Lowest level of a dodecomino with free and repulsive walls

A B · ·
C D E ·
F G H I
J K L ·

In the union of these 12 unit squares, a particle has the energy ∫|∇ψ|² + ∮αψ², so that ∂ψ/∂n + αψ = 0 on the boundary. Here α = 3 along the right of B; and α = 0 (free, or Neumann) on every other wall. Bound the lowest eigenvalue λ, in the continuum. How does λ respond to a change of one wall?

Bounds are rounded outwards (lower ones down, upper ones up). Gaps come from the printed bounds.

A constant ψ gives λ ≤ (3×1)/12 = 1/4. Along a straight run of squares, the energy per unit probability is at least the lowest level of an interval with the same length and end coefficients.

direction | runs | length | α at the ends | level ≥
along x | AB | 2 | 0, 3 | 0.4553
along x | CDE, JKL | 3 | 0, 0 | 0
along x | FGHI | 4 | 0, 0 | 0
along y | ACFJ, BDGK | 4 | 0, 0 | 0
along y | EHL | 3 | 0, 0 | 0
along y | I | 1 | 0, 0 | 0

No square's two runs are cheaper than C's, so slicing gives only λ ≥ 0.

From above, try a piecewise bilinear ψ with these corner values:

13 11  2  ·  ·
14 13  9 15  ·
17 16 17 17 19
19 19 19 19 19
20 20 20 20  ·

Summed over A to L, ∫|∇ψ|² = (28 + 400 + 60 + 220 + 240 + 40 + 40 + 24 + 16 + 6 + 6 + 6)/6 = 181 and ∫ψ² = (5866 + 2950 + 8130 + 6910 + 7680 + 11362 + 11362 + 11676 + 12328 + 13692 + 13692 + 13692)/36 = 3315. The integral of ψ² is 103/3 where α = 3. So λ ≤ 284/3315 ≤ 0.08568.

Hersch's method gives each shared edge its own number p, and adds p∫ψ² over that edge to the energy on one side and −p∫ψ² on the other, which changes nothing in total. Each square then separates into intervals with these Robin coefficients at their ends (α at walls), and λ is at least the lowest square's level. The table gives each interval's two coefficients and its ground state, with rounded constants and coordinates measured within the square, and adds up the exact levels, each rounded down.

square | x ends: ground state | y ends: ground state | level ≥
A | (0, 0.27): cos(0.497x) | (−0.17, 0): cosh(0.424(1−y)) | 0.2473 − 0.1801 = 0.0672
B | (−0.27, 3): sin(0.986(1−x) + 0.32) | (−0.71, 0): cosh(0.956(1−y)) | 0.9721 − 0.9143 = 0.0578
C | (0, 0.09): cos(0.296x) | (−0.17, 0.17): exp(−0.17y) | 0.0873 − 0.0289 = 0.0584
D | (−0.09, −0.22): cosh(0.568x − 0.16) | (−0.15, 0.71): cos(0.617y + 0.24) | −0.3229 + 0.3805 = 0.0576
E | (0.22, 0): cos(0.453(1−x)) | (−0.14, 0): cosh(0.383(1−y)) | 0.2047 − 0.1468 = 0.0579
F | (0, −0.02): cosh(0.142x) | (−0.07, 0.17): cos(0.292y + 0.24) | −0.0202 + 0.0852 = 0.0650
G | (0.02, −0.03): cosh(0.103x + 0.20) | (−0.07, 0.15): cos(0.260y + 0.26) | −0.0107 + 0.0676 = 0.0569
H | (0.03, −0.06): cosh(0.179x + 0.17) | (−0.04, 0.14): cos(0.302y + 0.13) | −0.0322 + 0.0913 = 0.0591
I | (0.06, 0): cos(0.243(1−x)) | (0, 0): 1 | 0.0588
J | (0, −0.01): cosh(0.100x) | (0, 0.07): cos(0.262y) | −0.0101 + 0.0683 = 0.0582
K | (0.01, −0.02): cosh(0.101x + 0.099) | (0, 0.07): cos(0.262y) | −0.0103 + 0.0683 = 0.0580
L | (0.02, 0): cos(0.141(1−x)) | (0, 0.04): cos(0.199y) | 0.0198 + 0.0394 = 0.0592

Hence λ ≥ 0.0569, set by G. Subdividing tightens this. Each row below uses the optimal p on its grid for the lower bound, and Rayleigh–Ritz with piecewise biquadratic functions for the upper one. Graded parts grow as 1:3:5:… from both ends.

parts per side | numbers p | functions | lower | upper | gap/upper | time
1 | 16 | 65 | 0.0594 | 0.0732 | 19% | 6 ms
2 equal | 80 | 225 | 0.0647 | 0.0712 | 9.1% | 20 ms
4 graded | 352 | 833 | 0.0682 | 0.0701 | 2.7% | 30 ms
8 graded | 1472 | 3201 | 0.06939 | 0.06988 | 0.70% | 0.1 s
16 graded | 6016 | 12545 | 0.06972 | 0.06985 | 0.19% | 0.9 s

With a single wall changed, the same two methods give these enclosures of λ, for six of the ten walls.

wall | α | lower | upper
top of AB | 0 → ∞ | 0.1144 | 0.1147
right of E | 0 → ∞ | 0.1855 | 0.1895
bottom of JKL | 0 → ∞ | 0.3272 | 0.3278
right of I | 0 → ∞ | 0.1420 | 0.1424
top of I | 0 → ∞ | 0.1770 | 0.1806
top of E | 0 → ∞ | 0.1549 | 0.1563